Is there a bond in the 11nπ state of NeH¹⁰⁺?

An electron in ℝ³ has H = −½Δ − 10/r_A − 1/r_B in atomic units, with A and B fixed R apart. In ξ = (r_A+r_B)/R and η = (r_B−r_A)/R, the level that becomes 11n in the united atom, 11nπ, has axial angular momentum m = 1, no node in ξ and 9 nodes in η. With its energy E(R), does W = E + 10/R have a well, or dip under its limit at infinite R?

Bounds are rounded outwards (lower ones down, upper ones up), with distances after "good to" rounded up. The percentage and the limit on t come from the printed numbers, and are rounded down.

The levels 2pπ, 3dπ, … differ only in η nodes and never cross. At large R the first 9 go to A's n = 2 to 10, so 11nπ ends at −50/121 on A, with n = 11 and parabolic numbers n₁ = 0, n₂ = 9. There W ≈ −50/121 + 9/R − 297/(20R²) − 221.4/R³ (uncertified), which repels at long range through the charges 1 and 9 of the fragments.

With E = −2p²/R², 2r_Ar_B(H−E) is the sum of X = −∂(ξ²−1)∂ + 1/(ξ²−1) + p²(ξ²−1) − 11Rξ on ξ > 1 and Y = −∂(1−η²)∂ + 1/(1−η²) + p²(1−η²) − 9Rη on |η| < 1. X's lowest eigenvalue α and Y's tenth β grow with p and cancel at the level, so 11nπ lies above a trial energy exactly when α + β > 0 there. On Laguerre and Legendre series, X and Y are diagonal plus a sum of squares. Dropping the squares beyond a cut gives exact floors under α and β, and zeroing the coefficients beyond it gives ceilings. At R = 19, cuts at N Laguerre and L Legendre terms give:
N | L | W ≥ | W ≤ | above −50/121?
2 | 11 | −1.199 | 0.213 | undecided
3 | 13 | −0.465 | 0.081 | undecided
3 | 15 | −0.330 | 0.014 | yes
3 | 17 | −0.141 | −0.026 | yes
3 | 19 | −0.075 | −0.043 | yes
4 | 21 | −0.050 | −0.047 | yes

By the virial theorem the product RE falls as R grows, with slope −⟨−½Δ⟩. So a floor under E at R keeps W ≥ −50/121 inwards as far as (RE + 10)/(−50/121). From R = 80:
E(80) ≥ −0.429, so RW ≥ 80×(−0.429) + 10 = −24.32, good to 59.
E(59) ≥ −0.436, so RW ≥ 59×(−0.436) + 10 = −15.724, good to 39.
E(39) ≥ −0.455, so RW ≥ 39×(−0.455) + 10 = −7.745, good to 19.
E(19) ≥ −0.575, so RW ≥ 19×(−0.575) + 10 = −0.925, good to 3.
E(3) ≥ −0.502, so RW ≥ 3×(−0.502) + 10 = 8.494, which isn't negative.
These 5 steps (0.1 s) prove W ≥ −50/121 for all R ≤ 80. They exclude neither a well above −50/121 nor one beyond 80. The 9/R alone would allow steps of 9/(50/121) ≈ 21.8; the first is 21, and the shortest but the last 16.

At R = 19, E ≤ −0.5742 lies at least 0.16 under −50/121, which is at least 30.4% of the repulsion 10/19. Multiplying both charges by t and dividing R by t multiplies E by t² and the repulsion by t³, so 11nπ would dip under its limit for t < 0.304.